Freezing one spin at a time: a lower bound for an acyclic C₁₃H₁₅ cation in the Hubbard model

The neutral parent is C₁₃H₁₅, with the SMILES [CH2]C(=C)C(C(=C)C=C)=C(C=C)C=C. Its 13 carbons, numbered in that order, have one π orbital each, and the 12 bonds are 1–2–3, 4–5–6, 7–8, 9–10–11, 12–13, 2–4, 4–9, 5–7 and 9–12. The Hamiltonian is H = −t Σ hᵢⱼ + U Σ nᵢ↑nᵢ↓, where hᵢⱼ = Σσ (c†ᵢσ cⱼσ + h.c.) hops along a bond. Here t = 1 and U = 1, so energies are in units of t.

We bound E₀, the lowest energy of this finite lattice model with 12 π electrons, from below using only 13×13 matrices.

Bounds are rounded outwards (lower ones down, upper ones up), unless marked “about”. Gaps and percentages come from the printed numbers.

The Hückel levels are ±2.2908, ±1.6817, ±1.5067, ±1, ±0.7382, ±0.3300 and 0, so 12 free electrons close a shell below a gap of 0.3300. Minimizing the one-body part and the interaction separately gives about −15.09. From above, the best determinant found, which breaks spin symmetry with |n↑ − n↓| up to 0.06, gives −12.231 and a matrix-product state of bond dimension 200 gives E₀ ≤ −12.511, a correlation energy of 0.280.

Every multiplet has a state with six electrons of each spin. Write H = H↑ + H↓, where H↑ has the up spins' one-body terms and half of the interaction. The down electrons don't move in H↑ (a Falicov–Kimball model), so its minimum is found by freezing them on six atoms, raising those by 0.5, and filling the lowest six levels. H↓ has the same minimum. There are 1,716 patterns, in 764 symmetry classes, and all were bounded in interval arithmetic in 0.07 s. These are the lowest eight and the highest two. A bond is cut if just one of its ends holds a frozen electron.

frozen on | equivalent patterns | bonds cut | moving electrons there | energy ≥
{1, 3, 4, 6, 7, 10} | 2 | 10 | 1.82 | −6.4774
{1, 3, 4, 6, 10, 12} | 1 | 10 | 1.82 | −6.4762
{1, 3, 6, 7, 10, 12} | 1 | 9 | 1.87 | −6.4601
{1, 3, 8, 9, 11, 13} | 1 | 8 | 1.87 | −6.4589
{1, 3, 4, 6, 8, 10} | 2 | 9 | 1.89 | −6.4578
{1, 3, 5, 8, 11, 13} | 1 | 8 | 1.89 | −6.4538
{1, 3, 4, 8, 10, 12} | 1 | 10 | 1.89 | −6.4526
{1, 3, 4, 6, 7, 11} | 2 | 9 | 1.91 | −6.4482
{4, 5, 6, 7, 8, 9} | 1 | 3 | 2.85 | −6.0829
{5, 6, 7, 8, 10, 11} | 2 | 2 | 2.89 | −6.0735

With {1, 3, 4, 6, 7, 10} frozen, the filled levels are −2.087, −1.531, −1.285, −0.875, −0.533 and −0.167, and the next is 0.500. Before rounding, the filled levels add up to the table's first energy, so E₀ ≥ 2×(−6.4774) = −12.9548. That closes 83% of the distance from −15.09 to the upper bound and leaves 159% of the correlation energy.

Nothing yet makes the frozen and the moving electrons share one density, as the two spins do at Sᶻ = 0 in any multiplet. Adding Σ wᵢ(nᵢ↑ − nᵢ↓) to H↑ and subtracting it from H↓ leaves H unchanged, and keeps the halves mirror images. A moving electron now pays wᵢ and a frozen one −wᵢ. The table gives mean densities per spin and atom for the pattern above, each rounded on its own, and tuned values of w, with w₁ = 0.

equivalent atoms | frozen | moving | trial state | w
1, 3 | 1 | 0.19 | 0.28 | 0
2 | 0 | 0.58 | 0.46 | 0.11
4 | 1 | 0.36 | 0.50 | 0.09
5 | 0 | 0.59 | 0.50 | 0.1
6 | 1 | 0.29 | 0.50 | 0.07
7 | 1 | 0.39 | 0.50 | 0.1
8 | 0 | 0.65 | 0.50 | 0.09
9 | 0 | 0.61 | 0.49 | 0.09
10, 12 | 1/2 | 0.44 | 0.50 | 0.1
11, 13 | 0 | 0.63 | 0.49 | 0.08

lowest patterns now | bonds cut | filled levels' sum ≥ | Σw over the pattern | energy ≥
{1, 2, 5, 8, 10, 12} | 10 | −5.8313 | 0.5 | −6.3313
{1, 4, 6, 7, 10, 12} | 11 | −5.8705 | 0.46 | −6.3305
{1, 2, 8, 9, 11, 13} | 8 | −5.8792 | 0.45 | −6.3292
{1, 5, 8, 9, 11, 13} | 10 | −5.8890 | 0.44 | −6.3290
{1, 2, 7, 9, 11, 13} | 9 | −5.8673 | 0.46 | −6.3273
{1, 2, 5, 9, 11, 13} | 10 | −5.8668 | 0.46 | −6.3268

So E₀ ≥ 2×(−6.3313) = −12.6626, and the gap shrinks by 66%, to 54% of the correlation energy. For other U and electron numbers N the same steps give:

U | N | a lowest pattern at w = 0 | bonds cut | E₀ ≥ | with tuned w | E₀ ≤ (determinant)
−4 | 12 | {2, 5, 8, 9, 11, 13} | 12 | −31.950 | −31.736 | −29.549
0.5 | 12 | {1, 3, 4, 6, 7, 10} | 10 | −13.939 | −13.776 | −13.660
2 | 12 | {1, 3, 4, 6, 7, 10} | 10 | −11.379 | −10.971 | −9.727
4 | 12 | {1, 3, 4, 6, 7, 10} | 10 | −9.222 | −8.742 | −6.432
8 | 12 | {1, 3, 8, 9, 11, 13} | 8 | −7.022 | −6.560 | −4.001
16 | 12 | {1, 3, 6, 7, 11, 13} | 7 | −5.573 | −5.015 | −2.861
1 | 10 | {1, 3, 6, 11, 13} | 5 | −13.247 | −12.672 | −12.395
1 | 14 | {2, 5, 8, 9, 10, 11, 13} | 10 | −11.955 | −11.663 | −11.231